Building the Kantorovich potential of five electrons on 11 sites of a simple cubic lattice

A finite lattice model has five electrons, at most one per site. The sites are A (2,1,0), B (1,0,1), C (0,1,1), D (1,1,1), E (2,1,1), F (1,0,2), G (1,1,2), H (2,1,2), J (3,1,2), K (1,2,2), L (1,0,3). The Coulomb pair energy 60/r is rounded to w = 60, 42, 35, 30, 27, 24, 19, 18 at squared distances r² = 1, 2, 3, 4, 5, 6, 10, 11. The mean occupations are ρ = A 0.2, B 0.4, C 0.2, D 0.8, E 0.6, F 0.6, G 0.8, H 0.6, J 0.2, K 0.4, L 0.2. A plan is a mixture of configurations (lists of occupied sites) with these means, and V is the least mean repulsion of any plan. No quantum state with these occupations has less.

The pair energies are
   B  C  D  E  F  G  H  J  K  L
A 35 27 42 60 24 27 30 27 24 18
B    42 60 42 60 42 35 24 27 30
C       60 30 35 42 27 19 35 24
D          60 42 60 42 27 42 27
E             35 42 60 42 35 24
F                60 42 27 30 60
G                   60 30 60 42
H                      60 42 35
J                         27 24
K                            27

Given any potential u on the sites, call a configuration's repulsion minus its sum of u its net energy. If c is the lowest of the 462 net energies, averaging gives V ≥ c + Σ u_i ρ_i. Start from the Hartree potential Σ_{j≠i} w_ij ρ_j, rounded: u = A 162, B 201, C 182, D 206, E 201, F 193, G 214, H 204, J 157, K 179, L 163. The lowest is BCEKL, with c = 316 − 201 − 182 − 201 − 179 − 163 = −610, so V ≥ −610 + 979.6 = 369.6.

If every lowest configuration has at most k electrons in a set S, but ρ(S) > k, raising u on S by δ gains δ(ρ(S) − k), until a fuller configuration ties. Each step scans many sets for an S with a large gain. It lists the configurations that are lowest, then one that ties with them soonest and its present net energy. A site written twice counts double, and is raised by 2δ.
1. S = DEGHK has ρ = 3.2 but gets 2 from BCEKL. BCEHK has 3 there, at 375 − 201 − 182 − 201 − 204 − 179 = −592, so δ = 18. Now u = (162, 201, 182, 224, 219, 193, 232, 222, 157, 197, 163), c = −646, V ≥ 391.2.
2. S = DEGHJ has ρ = 3 but gets at most 2 from BCEHK, BCEKL. BCEGJ has 3 there, at 355 − 201 − 182 − 219 − 232 − 157 = −636, so δ = 10. Now u = (162, 201, 182, 234, 229, 193, 242, 232, 167, 197, 163), c = −666, V ≥ 401.2.
3. S = BDFG has ρ = 2.6 but gets at most 2 from BCEGJ, BCEHK. BDEGJ has 3 there, at 429 − 201 − 234 − 229 − 242 − 167 = −644, so δ = 22. Now u = (162, 223, 182, 256, 229, 215, 264, 232, 167, 197, 163), c = −710, V ≥ 414.4.
4. S = ADEFGHKL has ρ = 4.2 but gets at most 3 from BCEGJ, BDEGJ. ADFHK has 5 there, at 360 − 162 − 256 − 215 − 232 − 197 = −702, so δ = 8/2 = 4. Now u = (166, 223, 182, 260, 233, 219, 268, 236, 167, 201, 167), c = −722, V ≥ 419.2.
5. S = CDEGHK has ρ = 3.4 but gets 3 from ADFHK, BDEGJ, BDEGL, DEFGJ. BCEGH has 4 there, at 422 − 223 − 182 − 233 − 268 − 236 = −720, so δ = 2. Now u = (166, 223, 184, 262, 235, 219, 270, 238, 167, 203, 167), c = −728, V ≥ 420.
6. S = CDGK has ρ = 2.2 but gets 2 from ADFHK, BCEGH, BDEGJ, BDEGL, DEFGJ. BDGHK has 3 there, at 470 − 223 − 262 − 270 − 238 − 203 = −726, so δ = 2. Now u = (166, 223, 186, 264, 235, 219, 272, 238, 167, 205, 167), c = −732, V ≥ 420.4.
7. S = FGHL has ρ = 2.2 but gets at most 2 from ADFHK, BCEGH, BDEGJ, BDEGL, BDGHK, BDGJK, DEFGJ. BDGHL has 3 there, at 433 − 223 − 264 − 272 − 238 − 167 = −731, so δ = 1. Now u = (166, 223, 186, 264, 235, 220, 273, 239, 167, 205, 168), c = −734, V ≥ 420.6.
8. S = CFGKL has ρ = 2.2 but gets 2 from ADFHK, BCEGH, BDEGL, BDGHK, BDGHL, DEFGJ. BEGKL has 3 there, at 371 − 223 − 235 − 273 − 205 − 168 = −733, so δ = 1. Now u = (166, 223, 187, 264, 235, 221, 274, 239, 167, 206, 169), c = −736, V ≥ 420.8.
9. S = CDEFGHKL has ρ = 4.2 but gets 4 from ADFHK, BCEGH, BDEGL, BDGHK, BDGHL, BEGKL, DEFGJ. DEFHK has 5 there, at 430 − 264 − 235 − 221 − 239 − 206 = −735, so δ = 1. Now u = (166, 223, 188, 265, 236, 222, 275, 240, 167, 207, 170), c = −740, V ≥ 421.
10. S = CCDFGKL has ρ = 3.2 but gets 3 from ADFHK, BCEGH, BDEGL, BDGHK, BDGHL, BEGKL, DEFGJ, DEFHK. DEFGK has 4 there, at 466 − 265 − 236 − 222 − 275 − 207 = −739, so δ = 1. Now u = (166, 223, 190, 266, 236, 223, 276, 240, 167, 208, 171), c = −743, V ≥ 421.2.

The lowest configurations can now be mixed into ρ, and such a plan attains the bound:
probability | configuration | repulsion | sum of u
0.2 | ADFHK | 42 + 24 + 30 + 24 + 42 + 42 + 42 + 42 + 30 + 42 = 360 | 1103
0.2 | BCEGH | 42 + 42 + 42 + 35 + 30 + 42 + 27 + 42 + 60 + 60 = 422 | 1165
0.2 | BDGHL | 60 + 42 + 35 + 30 + 60 + 42 + 27 + 60 + 42 + 35 = 433 | 1176
0.2 | DEFGJ | 60 + 42 + 60 + 27 + 35 + 42 + 42 + 60 + 27 + 30 = 425 | 1168
0.2 | DEFGK | 60 + 42 + 60 + 42 + 35 + 42 + 35 + 60 + 30 + 60 = 466 | 1209
Hence V = 0.2·360 + 0.2·422 + 0.2·433 + 0.2·425 + 0.2·466 = 421.2, which is 68.64 below the mean field, Σ_{i<j} w_ij ρ_i ρ_j = 489.84. Relative to that 68.64, the gap was 75% initially, 29% after step 2, 1.7% after step 5, 0.58% after step 8 and 0.29% after step 9.

An error in the potential leaves the bound valid, at this price:
change | a lowest configuration | change in c | change in Σ u_i ρ_i | loss
u_D + 5 | ADFHK | −5 | 4 | 1
u_D − 5 | BCEGH | 0 | −4 | 4
u_E + 5 | BCEGH | −5 | 3 | 2
u_E − 5 | ADFHK | 0 | −3 | 3
u_H + 5 | ADFHK | −5 | 3 | 2
u_H − 5 | BDEGL | 0 | −3 | 3
u_K + 5 | ADFHK | −5 | 2 | 3
u_K − 5 | BCEGH | 0 | −2 | 2